Stacking of close-packed layers, with J₁, J₂, J₃, J₅ and K

An infinite stack of close-packed layers has each layer in position A, B or C, unlike the one below. Let σᵢ = +1 if the step to layer i is A→B, B→C or C→A, and −1 otherwise. The energy is the sum over i of w = −J₁σᵢ₋₁σᵢ − J₂σᵢ₋₂σᵢ − J₃σᵢ₋₃σᵢ − J₅σᵢ₋₅σᵢ − Kσᵢ₋₅σᵢ₋₄σᵢ₋₁σᵢ. Bound the least energy per layer, E₀, over all sequences, for (J₁, J₂, J₃, J₅, K) = (−2, −1, 1, 2, −2), (−6, 3, −1, 2, −3) and (3, −2, −1, −2, −2).

Call a layer h if its two neighbours have the same position, and c otherwise. Then σ changes sign exactly at the h layers, so the letters fix every term. A sequence is a walk v → v′ on 16 states, the last four symbols, and w(x) is the cost of appending x. For any function u, u(v′) − u(v) telescopes, so E₀ ≥ min [w + u(v′) − u(v)] over all steps. Any cycle's mean cost is an upper bound, and the best u reaches the minimum mean cycle.

For (−2, −1, 1, 2, −2), no step is cheaper than appending h to cchc, so E₀ ≥ −2 − 1 − 1 − 2 − 2 = −8. Let fₖ(v) = min [w + fₖ₋₁(v′)], with f₀ = 0, be the least cost of k steps from v.

v | w(c) | w(h) | f₁ | f₂ | f₃ | f₄ | f₅ | f₆ | f₇
cccc | 2 | −2 | −2 | −8 | −8 | −12 | −16 | −20 | −22
ccch | 6 | −6 | −6 | −6 | −10 | −14 | −18 | −20 | −20
cchc | 8 | −8 | −8 | −10 | −10 | −14 | −18 | −22 | −24
cchh | 0 | 0 | 0 | −4 | −8 | −12 | −14 | −14 | −18
chcc | 6 | −6 | −6 | −8 | −16 | −18 | −18 | −22 | −26
chch | 2 | −2 | −2 | −2 | −6 | −10 | −14 | −16 | −16
chhc | 4 | −4 | −4 | −6 | −6 | −10 | −14 | −18 | −20
chhh | 4 | −4 | −4 | −8 | −12 | −14 | −14 | −18 | −22
hccc | 2 | −2 | −2 | −8 | −8 | −12 | −16 | −20 | −22
hcch | −2 | 2 | −2 | −10 | −12 | −12 | −16 | −20 | −24
hchc | 0 | 0 | 0 | −6 | −8 | −16 | −18 | −18 | −22
hchh | 0 | 0 | 0 | −4 | −8 | −12 | −14 | −14 | −18
hhcc | −2 | 2 | −2 | −4 | −10 | −10 | −14 | −18 | −22
hhch | 2 | −2 | −2 | −2 | −6 | −10 | −14 | −16 | −16
hhhc | 4 | −4 | −4 | −6 | −6 | −10 | −14 | −18 | −20
hhhh | −4 | 4 | −4 | −8 | −10 | −10 | −14 | −18 | −22

Cutting the walk into free pieces of k steps gives E₀ ≥ min fₖ/k = −8, −5, −16/3, −9/2, −18/5, −11/3, −26/7. Karp's algorithm finds the cycle (cchch) = 15R, which gives E₀ ≤ −14/5, leaving gaps of 71%, 30%, 35%, 23%, 11%, 12%, 13%. Gaps are relative to the full range of the energy per layer, from the minimum to the maximum mean cycle, 73/10. Take u = min [fₖ + (14/5)k] over k = 0 to 7. Then no excess Δ = w + u(v′) − u(v) + 14/5 is negative:

v | u | Δ(c) | Δ(h)
cccc | −16/5 | 24/5 | 0
ccch | −4 | 38/5 | 0
cchc | −26/5 | 42/5 | 0
cchh | −4/5 | 12/5 | 0
chcc | −38/5 | 66/5 | 0
chch | 0 | 0 | 0
chhc | −6/5 | 28/5 | 0
chhh | −18/5 | 46/5 | 0
hccc | −16/5 | 24/5 | 0
hcch | −22/5 | 0 | 42/5
hchc | −24/5 | 0 | 38/5
hchh | −4/5 | 12/5 | 0
hhcc | −12/5 | 0 | 14/5
hhch | 0 | 0 | 0
hhhc | −6/5 | 28/5 | 0
hhhh | −12/5 | 0 | 34/5

Δ vanishes along chch → hchc → chcc → hcch → cchc → chch, which repeats (cchch), the polytype 15R with layers ABCACBCABACABCB, so E₀ = (3J₂ + 3J₃ + 3K − J₁ − 5J₅)/5 = −14/5. Other cycles, such as (chhhh) = 15R and (cchchhhhch) = 10H, have no excess either. In all, 12 steps on 10 states lie on such cycles. The largest eigenvalue of their adjacency matrix is the root 1.1487 of x⁵ − 2, whose logarithm, 0.139, is the residual entropy per layer. Now vary J₂ alone. As E₀ is concave, certificates at the crossings and limits (not shown) prove the whole table.

a ground state | E₀ | range
(ch) = 4H | 2 + J₂ | J₂ ≤ −21/2
(cchch) = 15R | (3J₂ − 11)/5 | −21/2 ≤ J₂ ≤ −1
(chhhh) = 15R | (−15 − J₂)/5 | −1 ≤ J₂ ≤ 5/2
(ccchhhh) = 7H | (−17 − 3J₂)/7 | 5/2 ≤ J₂ ≤ 6
(c) = 3C | 1 − J₂ | J₂ ≥ 6

For (−6, 3, −1, 2, −3), no step is cheaper than appending h to chhh, so E₀ ≥ −6 − 3 − 1 − 2 − 3 = −15.

v | w(c) | w(h) | f₁ | f₂ | f₃ | f₄ | f₅
cccc | 5 | −5 | −5 | −18 | −29 | −44 | −49
ccch | 13 | −13 | −13 | −24 | −39 | −44 | −49
cchc | 7 | −7 | −7 | −16 | −25 | −40 | −45
cchh | 11 | −11 | −11 | −26 | −31 | −36 | −41
chcc | 9 | −9 | −9 | −12 | −23 | −38 | −43
chch | 9 | −9 | −9 | −18 | −33 | −38 | −43
chhc | 3 | −3 | −3 | −10 | −19 | −34 | −39
chhh | 15 | −15 | −15 | −20 | −25 | −30 | −35
hccc | 3 | −3 | −3 | −16 | −27 | −42 | −47
hcch | 3 | −3 | −3 | −14 | −29 | −34 | −39
hchc | −3 | 3 | −3 | −12 | −15 | −30 | −41
hchh | 9 | −9 | −9 | −24 | −29 | −34 | −39
hhcc | −1 | 1 | −1 | −4 | −17 | −28 | −43
hhch | 7 | −7 | −7 | −16 | −31 | −36 | −41
hhhc | 1 | −1 | −1 | −8 | −17 | −32 | −37
hhhh | 5 | −5 | −5 | −10 | −15 | −20 | −27

So E₀ ≥ min fₖ/k = −15, −13, −13, −11, −49/5. Karp's algorithm finds the cycle (chhhh) = 15R, which gives E₀ ≤ −27/5, leaving gaps of 81%, 64%, 64%, 47%, 37%. Gaps are relative to the full range, 119/10. Take u = min [fₖ + (27/5)k] over k = 0 to 5. Then no excess Δ = w + u(v′) − u(v) + 27/5 is negative:

v | u | Δ(c) | Δ(h)
cccc | −112/5 | 52/5 | 0
ccch | −114/5 | 114/5 | 0
cchc | −92/5 | 72/5 | 0
cchh | −76/5 | 96/5 | 0
chcc | −82/5 | 52/5 | 0
chch | −84/5 | 86/5 | 0
chhc | −62/5 | 24/5 | 0
chhh | −48/5 | 98/5 | 0
hccc | −102/5 | 32/5 | 0
hcch | −64/5 | 14/5 | 0
hchc | −14 | 0 | 28/5
hchh | −66/5 | 76/5 | 0
hhcc | −16 | 0 | 48/5
hhch | −74/5 | 66/5 | 0
hhhc | −52/5 | 4/5 | 0
hhhh | 0 | 0 | 2/5

Δ vanishes along hhhh → hhhc → hhch → hchh → chhh → hhhh, which repeats (chhhh), the polytype 15R with layers ABCBCBCACACABAB, so E₀ = (3J₁ − J₂ − J₃ − 5J₅ − K)/5 = −27/5. No other cycle ties. A cheapest fault, …(chhhh) h (chhhh)…, pays 2/5 on hhhh → hhhh. Now vary J₂ alone.

a ground state | E₀ | range
(ch) = 4H | 3 + J₂ | J₂ ≤ −31/2
(cchch) = 15R | (3J₂ − 16)/5 | −31/2 ≤ J₂ ≤ −3
(cchchhhhch) = 10H | (J₂ − 22)/5 | −3 ≤ J₂ ≤ −1
(chhhh) = 15R | (−24 − J₂)/5 | −1 ≤ J₂ ≤ 7/2
(h) = 2H | −2 − J₂ | J₂ ≥ 7/2

For (3, −2, −1, −2, −2), no step is cheaper than appending c to hhch, so E₀ ≥ −3 − 2 − 1 − 2 − 2 = −10.

v | w(c) | w(h) | f₁ | f₂ | f₃ | f₄ | f₅ | f₆
cccc | 4 | −4 | −4 | −10 | −12 | −12 | −18 | −20
ccch | −6 | 6 | −6 | −8 | −8 | −14 | −16 | −22
cchc | −2 | 2 | −2 | −2 | −8 | −10 | −16 | −18
cchh | 0 | 0 | 0 | −4 | −12 | −14 | −16 | −20
chcc | 0 | 0 | 0 | −6 | −8 | −14 | −16 | −16
chch | −2 | 2 | −2 | −6 | −8 | −18 | −20 | −20
chhc | 2 | −2 | −2 | −12 | −14 | −14 | −20 | −22
chhh | −4 | 4 | −4 | −10 | −10 | −16 | −18 | −24
hccc | −4 | 4 | −4 | −8 | −14 | −16 | −16 | −22
hcch | −6 | 6 | −6 | −8 | −8 | −14 | −16 | −22
hchc | −2 | 2 | −2 | −2 | −8 | −10 | −16 | −18
hchh | −8 | 8 | −8 | −10 | −20 | −22 | −22 | −28
hhcc | 0 | 0 | 0 | −6 | −8 | −14 | −16 | −16
hhch | −10 | 10 | −10 | −12 | −12 | −18 | −20 | −26
hhhc | −6 | 6 | −6 | −6 | −12 | −14 | −20 | −22
hhhh | −4 | 4 | −4 | −10 | −10 | −16 | −18 | −24

So E₀ ≥ min fₖ/k = −10, −6, −20/3, −11/2, −22/5, −14/3. Karp's algorithm finds the cycle (cccch) = 10H, which gives E₀ ≤ −16/5, leaving gaps of 83%, 34%, 42%, 28%, 15%, 18%. Gaps are relative to the full range, 41/5. Take u = min [fₖ + (16/5)k] over k = 0 to 6. Then no excess Δ = w + u(v′) − u(v) + 16/5 is negative:

v | u | Δ(c) | Δ(h)
cccc | −18/5 | 36/5 | 0
ccch | −14/5 | 0 | 48/5
cchc | 0 | 0 | 0
cchh | −12/5 | 0 | 4/5
chcc | −6/5 | 0 | 8/5
chch | −26/5 | 32/5 | 0
chhc | −28/5 | 48/5 | 0
chhh | −24/5 | 0 | 36/5
hccc | −22/5 | 0 | 44/5
hcch | −14/5 | 0 | 48/5
hchc | 0 | 0 | 0
hchh | −52/5 | 0 | 84/5
hhcc | −6/5 | 0 | 8/5
hhch | −34/5 | 0 | 48/5
hhhc | −4 | 0 | 32/5
hhhh | −24/5 | 0 | 36/5

Δ vanishes along ccch → cchc → chcc → hccc → cccc → ccch, which repeats (cccch), the polytype 10H with layers ABCABCBACB, so E₀ = (J₃ + 5J₅ − 3J₁ − J₂ − K)/5 = −16/5. Other cycles, such as (chchh) = 10H and (cccchchhch) = 30R, have no excess either. In all, 12 steps on 10 states lie on such cycles. The largest eigenvalue of their adjacency matrix is the root 1.1487 of x⁵ − 2, whose logarithm, 0.139, is the residual entropy per layer. Now vary J₃ alone.

a ground state | E₀ | range
(cch) = 6H | (3J₃ − 5)/3 | J₃ ≤ −5/3
(cccch) = 10H | (J₃ − 15)/5 | −5/3 ≤ J₃ ≤ −1
(chchh) = 10H | (−19 − 3J₃)/5 | −1 ≤ J₃ ≤ 7
(chh) = 9R | −1 − J₃ | J₃ ≥ 7